Handy–Bessis bounds for the well 0.1x⁴ + 6x²

A particle on the whole line has H = ½p² + V, with V = 0.1x⁴ + 6x² and ħ = m = 1. Bound the lowest level, E₀.

Bounds, including derived ones, are rounded outwards (lower ones down, upper ones up). Widths come from the printed numbers.

The lowest state has no node, so μₜ = ∫xᵗψ dx are the moments of a positive measure. For a test function h, (H − E)h = R with
  R = −0.5h″ + (0.1x⁴ + 6x² − E)h.
At E = E₀, ∫Rψ dx = 0. Taking h = xᵗ for even t gives
  0.1μₜ₊₄ + 6μₜ₊₂ − Eμₜ − 0.5t(t − 1)μₜ₋₂ = 0
With μ₀ = 1, in terms of E and μ₂,
  μ₄ = 10E − 60μ₂
  μ₆ = 10 − 600E + 3600μ₂ + 10Eμ₂
  μ₈ = −600 + 36000E + 100E² − 215940μ₂ − 1200Eμ₂
  μ₁₀ = 36000 − 2158400E − 12000E² + 12947400μ₂ + 108000Eμ₂ + 100E²μ₂
  μ₁₂ = −2157200 + 129330000E + 1080000E² + 1000E³ − 775836000μ₂ − 8636600Eμ₂ − 18000E²μ₂

Their Hankel matrix must be positive. For instance,
  μ₄ − μ₂² = 10E − 60μ₂ − μ₂² ≥ 0
  μ₂μ₆ − μ₄² = −100E² + 10μ₂ + 600Eμ₂ + 10Eμ₂² ≥ 0
Where that fails, some h has R > 0, which the integral above forbids at E₀. At E = 1,
  h = x⁴ − 2x² + 1.9
  h″ = 12x² − 4
  R = 0.1x⁸ + 5.8x⁶ − 12.81x⁴ + 7.4x² + 0.1
R is positive, with minimum 0.10 at x = 0. As h > 0 too, the local energy E + R/h exceeds E, and E₀ > 1 (Barta).
At E = 2.5,
  h = x⁶ − 5x⁴ + 9x² − 4.6
  h″ = 30x⁴ − 60x² + 18
  R = 0.1x¹⁰ + 5.5x⁸ − 31.6x⁶ + 51.04x⁴ − 20.1x² + 2.5
R is positive, with minimum 0.19 at x ≈ ±0.503. Here h changes sign at x ≈ ±0.912. Kept only where h < 0, so that hR < 0, the test function is a trial state of energy below E, so E₀ < 2.5.
The table has the best bounds found as more moments are used, each with an exactly checked h. Diagonalization guides the search for E. The interval's width is relative to the first excitation energy, E₁ − E₀ ≈ 3.49.

moments up to | largest parity block | E₀ | width | seconds
x⁴ | 2 | ≥ −0.1 | — | 0.04
x⁶ | 2 | ≥ −0.1 | — | 0.02
x⁸ | 3 | ≥ 1.1 | — | 0.03
x¹⁰ | 3 | [1.1, 2.3] | 0.34 | 0.03
x¹² | 4 | [1.59, 2.3] | 0.20 | 0.04
x¹⁴ | 4 | [1.59, 1.81] | 0.063 | 0.04
x¹⁶ | 5 | [1.714, 1.81] | 0.028 | 0.04
x²⁰ | 6 | [1.7351, 1.748] | 0.0037 | 0.05
x²⁴ | 7 | [1.73787, 1.7394] | 4.4×10⁻⁴ | 0.05
x²⁸ | 8 | [1.738205, 1.73838] | 5.0×10⁻⁵ | 0.06
x³² | 9 | [1.7382444, 1.738264] | 5.6×10⁻⁶ | 0.07
x⁴⁰ | 11 | [1.73824911, 1.73824932] | 6.0×10⁻⁸ | 0.1

Any positive factor may multiply both the measure and the test function, which changes the recursion. With moments up to x¹⁴, and factors scaled to the diagonalized state's size:

factor | E₀ | width
exp(−0.7x²) | [1.732, 1.7395] | 0.0021
exp(−2x²) | [1.7382483, 1.73824923] | 2.7×10⁻⁷
exp(−4x²) | ≤ 1.758 | —

With the factor exp(−2x²),
  R = −0.5h″ + 4xh′ + (0.1x⁴ − 2x² + 2 − E)h
  0.1μₜ₊₄ − 2μₜ₊₂ + [2(2t + 1) − E]μₜ − 0.5t(t − 1)μₜ₋₂ = 0
At E = 1.733,
  h = x⁴ + 7.3x² + 27.7
  h′ = 4x³ + 14.6x
  h″ = 12x² + 14.6
  R = 0.1x⁸ − 1.27x⁶ + 4.437x⁴ − 1.0509x² + 0.0959
R is positive, with minimum 0.031 at x ≈ ±0.354. Also h > 0, so E₀ > 1.733.
At E = 1.76,
  h = x⁴ − 20x² − 80
  h′ = 4x³ − 40x
  h″ = 12x² − 40
  R = 0.1x⁸ − 4x⁶ + 48.24x⁴ − 10.8x² + 0.8
R is positive, with minimum 0.19 at x ≈ ±0.337. Here h changes sign at x ≈ ±4.84, so E₀ < 1.76.

moments up to | E₀ with this factor | width | seconds
x⁴ | ≥ −8.1 | — | 0.02
x⁶ | [−0.5, 2.03] | 0.72 | 0.03
x⁸ | [1.7346, 1.756] | 0.0061 | 0.03
x¹⁰ | [1.738243, 1.7390] | 2.2×10⁻⁴ | 0.04
x¹² | [1.738243, 1.738264] | 6.0×10⁻⁶ | 0.05
x¹⁴ | [1.7382483, 1.73824923] | 2.7×10⁻⁷ | 0.04

Together, these bounds put E₀ in [1.73824911, 1.73824923].

Perturbation theory about the oscillator 8x², whose lowest state is exp(−2x²), multiplies that state by 1 + h₁ + h₂ + …, with
  h₁ = (157x² − 4x⁴)/640
  h₂ = (35583x² + 72093x⁴ − 3736x⁶ + 48x⁸)/2457600
Its partial sums, of the terms as rounded, compare with the best bounds on E₀ as follows.

order | energy term | sum | (sum − nearer bound)/(E₁ − E₀)
0 and 1 | 1.7546875 | 1.75468750 | 0.0047
2 | ≈ −0.01447876 | 1.74020874 | 5.6×10⁻⁴
3 | ≈ −0.00167586 | 1.73853288 | 8.1×10⁻⁵
4 | ≈ −0.00023863 | 1.73829425 | 1.3×10⁻⁵
5 | ≈ −0.00003753 | 1.73825672 | 2.1×10⁻⁶
6 | ≈ −0.00000625 | 1.73825047 | 3.6×10⁻⁷

Let E* be the lowest level for odd states. With test functions x exp(−2x²) h,
  R = −0.5h″ + (4x − x⁻¹)h′ + (0.1x⁴ − 2x² + 6 − E)h
  0.1μₜ₊₄ − 2μₜ₊₂ + [2(2t + 3) − E]μₜ − 0.5t(t + 1)μₜ₋₂ = 0
  μ₄ = −60 + 10E + 20μ₂
  μ₆ = −1170 + 200E + 260μ₂ + 10Eμ₂
  μ₈ = −10200 + 1200E + 100E² + 900μ₂ + 400Eμ₂
At E = 5.217,
  h = x⁴ + 7.7x² + 30
  h′ = 4x³ + 15.4x
  h″ = 12x² + 15.4
  R = 0.1x⁸ − 1.23x⁶ + 4.383x⁴ − 2.3709x² + 0.39
R is positive, with minimum 0.041 at x ≈ ±0.556. Also h > 0, so E* > 5.217.
At E = 5.3,
  h = x⁴ − 20x² − 80
  h′ = 4x³ − 40x
  h″ = 12x² − 40
  R = 0.1x⁸ − 4x⁶ + 48.7x⁴ − 24x² + 4
R is positive, with minimum 0.98 at x ≈ ±0.504. Here h changes sign at x ≈ ±4.84, so E* < 5.3.
Moments up to x¹⁴ put E* in [5.226995, 5.22700054], and E* − E₀ in [3.48874577, 3.48875143].